8 particles with the Riesz repulsion 1/r⁹ in a periodic 3D cell

8 identical classical particles lie in a periodic cell of volume 8, which is the primitive cell of a bcc lattice. They and their images interact by v(r) = 1/r⁹. Enclose e₀, the least value of the energy per particle e.

Bounds, including those on the frustration, are rounded outwards (lower ones down, upper ones up). Gaps come from the printed bounds.

The edges are 2.182, 2.182, 2.182, and the wave exp(2πik·x) with indices (n₁ n₂ n₃) has k² = q/3.175, where q = n₁² + n₂² + n₃² + n₁n₂ + n₁n₃ + n₂n₃. Take Ewald's split v = s + w with s = ∫ exp(−τr²) τ^(7/2) dτ/Γ(9/2) over τ > π, and let a hat denote the Fourier transform. Then e = b + ½ Σ s(r) + ½ Σ m ŵ(k). The first sum is over a particle's partners and images, averaged over particles, and the second over k ≠ 0, with m = |Σ exp(2πik·x)|²/64. The constant is b = [ŵ(0) − w(0)]/2 = 0.824627. Both sums are nonnegative, so e₀ ≥ 0.82.

A Bravais lattice fits if its reciprocal basis has integer indices with determinant ±8. The best found are:
basis | q | first three r (partners) | ½ Σ s | ½ Σ m ŵ | e, at most
(2 0 0) (0 2 0) (0 0 2) | 4, 4, 4 | 1.091 (8), 1.26 (6), 1.782 (12) | 1.20437 | 0.22785 | 2.25685
(1 0 1) (2 −2 0) (0 2 −2) | 3, 4, 4 | 1.045 (4), 1.091 (4), 1.26 (2) | 1.487 | 0.259 | 2.571
(1 0 1) (2 −1 −1) (0 2 −2) | 3, 3, 4 | 0.932 (2), 1.045 (2), 1.091 (2) | 2.32 | 0.30 | 3.45
(1 0 1) (1 −2 1) (2 −1 −2) | 3, 3, 5 | 0.891 (2), 1.179 (8), 1.26 (2) | 2.83 | 0.31 | 3.97
The best of 304 numerical descents is lower by 0.00079. Its fractional coordinates are about (0 0 0), (0 0.5 0), (0.02 0.98 0.5), (0.48 0.96 0.98), (0.5 0.48 0.02), (0.5 0.48 0.52), (0.52 0.98 0.5), (0.98 0.46 0.48). A particle's nearest partners average 8 at 1.09, 3 at 1.20 and 3 at 1.32, and its verified energy gives e₀ ≤ 2.25606.

Following Delsarte and Yudin, move a function g(x) = Σ g_k cos(2πk·x)/8 from the first sum to the second. Both stay nonnegative if g lies below s summed over images and g_k ≥ −ŵ(k), and the bound rises by [g₀ − g(0)]/2. Linear programs find g, and Taylor bounds on boxes prove the inequality. Gaps are relative to the 1.43 between b and the upper bound. Unused waves have g_k = 0, so their ½ Σ m ŵ is dropped, which is listed for the best trial on the same scale. The relaxed (dual) optimum can give an unused wave an impossible m ≤ −0.002, and the first with k² < 5.5 is named.
q up to | waves | lower bound | gap | dropped | violated | seconds
1 | 12 | 1.686 | 40% | 16% | m(1 1 −1) = −0.25 | 0.2
2 | 18 | 2.001 | 18% | 16% | m(3 0 −1) = −0.014 | 0.2
3 | 42 | 2.023 | 16% | 16% | m(3 0 −1) = −0.0073 | 0.3
7 | 134 | 2.2432 | 0.90% | under 0.1% | m(3 0 0) = −0.024 | 0.3
11 | 224 | 2.25582 | 0.017% | under 0.1% | – | 2.7 (second of two passes)
15 | 368 | 2.25589 | 0.012% | under 0.1% | – | 4.0
So 2.25589 ≤ e₀ ≤ 2.25606. The smallest gaps also reflect the solver's tolerance, which tightens from row to row.

Some waves of the best certificate, with m averaged over those related by symmetry (uncertified; 0 means zero within the solvers' tolerance):
indices | number | q | k | ŵ | ŵ + g_k | m, relaxed | m, trial
(1 0 0) | 12 | 1 | 0.561 | 1.29 | 3.03 | 0 | 0
(1 1 −1) | 6 | 2 | 0.794 | 0.381 | 0.606 | 0 | 0
(2 0 −1) | 24 | 3 | 0.972 | 0.118 | 0 | 0.0059 | 0.0049
(2 0 0) | 12 | 4 | 1.122 | 0.0377 | 0 | 0.95 | 0.96
(2 1 −1) | 24 | 5 | 1.255 | 0.0123 | 0 | 0.023 | 0.019
(3 −1 −1) | 8 | 6 | 1.375 | 0.00409 | 0 | 0.00057 | 0
(3 0 −1) | 48 | 7 | 1.485 | 0.00137 | 0 | 0.0056 | 0.0049
(2 2 −2) | 6 | 8 | 1.587 | 0.000466 | 0 | 0.91 | 0.92
(3 0 0) | 12 | 9 | 1.684 | 0.000159 | 0.036 | 0 | 0

The infinite fcc crystal has e = 2.208391. This cell provably frustrates it, by between 0.0474 and 0.0477 per particle.